Orientation of ¹¹⁵In⁷⁹Br in 20 kV/cm and 10 GW/cm²

Treat ¹¹⁵In⁷⁹Br as a rigid linear rotor with B = 1.643 GHz. A static field of 20 kV/cm acts on its dipole of 3.87 D, and a nonresonant laser of 10 GW/cm², polarized along that field, acts on its polarizability anisotropy of 5.8 Å³ (B3LYP/def2-TZVPPD). The coupling is 0.5034 GHz per D·kV/cm and 0.3163 GHz per Å³·GW/cm². In units of B, rounded, with constants dropped and nuclear spin ignored,

H = J² − 23.7 cos θ − 11.2 cos²θ,

where θ is the angle between axis and field. The angular momentum J has projection M = 0 on the field. Bound the lowest energy E in this sector, and its ⟨cos θ⟩. All claims are about this model, not about experiment.

Bounds, including derived ones and the tabulated min U and max U, are rounded outwards (lower ones down, upper ones up). Slacks come from the printed numbers.

Put c = cos θ and write the state's θ dependence as f(c). Then H takes f to −(1 − c²)f″ + 2cf′ + (−23.7c − 11.2c²)f. Dropping the derivatives gives E ≥ −34.90, from c = 1. The field-free state f = 1 has ⟨c⟩ = 0 and ⟨c²⟩ = 1/3, so E ≤ −3.73.

For f = exp(∫W dc) the local energy is

U = −23.7c − 11.2c² + 2cW − (1 − c²)(W′ + W²),

and Barta's inequalities put E between its least and greatest values on [−1, 1]. The least is concave in W, so finding a good polynomial W is a convex problem.

W = 4.4 gives U = −19.36 − 14.9c + 8.16c², with minimum −26.162 at c = 0.91.

W = 4.8966 − 0.4798c gives U ≈ −23.49689 − 9.20802c + 11.10708c² − 4.69878c³ + 0.23021c⁴, with minima −26.0663 at c = 0.79 and −26.0664 at c = 1.

W = 5.11488 − 0.9331c + 0.23997c² gives U ≈ −25.228897 − 4.404791c + 8.837186c² − 8.137677c³ + 3.267926c⁴ − 0.447832c⁵ + 0.057586c⁶, with minima −26.05738 at c = 0.65 and −26.05740 at c = 0.94.

In the table, Ritz's upper bound uses a polynomial f of one degree more than W. Degree 25 gives E ≤ −26.05631926, which is 22.3 below the field-free state's energy. Slack is the distance from min U up to that bound, relative to 22.3. The moments are those of the dual optimum, an uncertified distribution on the lowest points of U.

degree of W | min U | slack | max U | Ritz | ⟨c⟩ | ⟨c²⟩ | time
0 | −26.17 | 0.51% | 4 | −17.9 | 0.893 | 0.798 | 30 ms
1 | −26.067 | 0.048% | 2 | −23.4 | 0.890 | 0.803 | 50 ms
2 | −26.0574 | 0.0048% | 0 | −25.36 | 0.890 | 0.804 | 70 ms
3 | −26.05650 | 0.00081% | −1 | −25.91 | 0.890 | 0.804 | 100 ms
5 | −26.0563263 | 3.2×10⁻⁵% | −4 | −26.0544 | 0.890 | 0.804 | 200 ms

The state of degree 25 has ⟨c⟩ = 0.890 and ⟨c²⟩ = 0.804. Altogether −26.0563263 ≤ E ≤ −26.05631926, or about −42.81 GHz for ¹¹⁵In⁷⁹Br. Barta's lower bound is closer than Ritz's upper one in every row. The constant W = 23.7/2 would make U flat, and the bound exact, if the cos²θ coupling were W² ≈ 140 in place of 11.2.

E is concave in the coupling x = 23.7 of cos θ, with slope −⟨cos θ⟩. Lower bounds on either side (each from its own W), with the Ritz bound at x (rounded up), therefore enclose the slope. W of degree 0 gives E ≥ −17.3 at x = 13.7 and E ≥ −35.15 at 33.7, so (−17.3 + 26.05)/10 ≤ ⟨cos θ⟩ ≤ (−26.05 + 35.15)/10, or 0.875 ≤ ⟨cos θ⟩ ≤ 0.910. W of degree 1 gives E ≥ −23.403 at x = 20.7 and E ≥ −28.743 at 26.7, so (−23.403 + 26.056)/3 ≤ ⟨cos θ⟩ ≤ (−26.056 + 28.743)/3, or 0.884 ≤ ⟨cos θ⟩ ≤ 0.896. W of degree 5 gives E ≥ −25.967348 at x = 23.6 and E ≥ −26.14532 at 23.8, so (−25.967348 + 26.056319)/0.1 ≤ ⟨cos θ⟩ ≤ (−26.056319 + 26.14532)/0.1, or 0.88971 ≤ ⟨cos θ⟩ ≤ 0.89001. The mean dipole of ¹¹⁵In⁷⁹Br along the field is between 3.4431 and 3.4444 D.

Gaps and ratios use the printed bounds unless stated. Intermediate decimals and uncertified values are each rounded from full precision. The final lower bound is the table's at degree 5.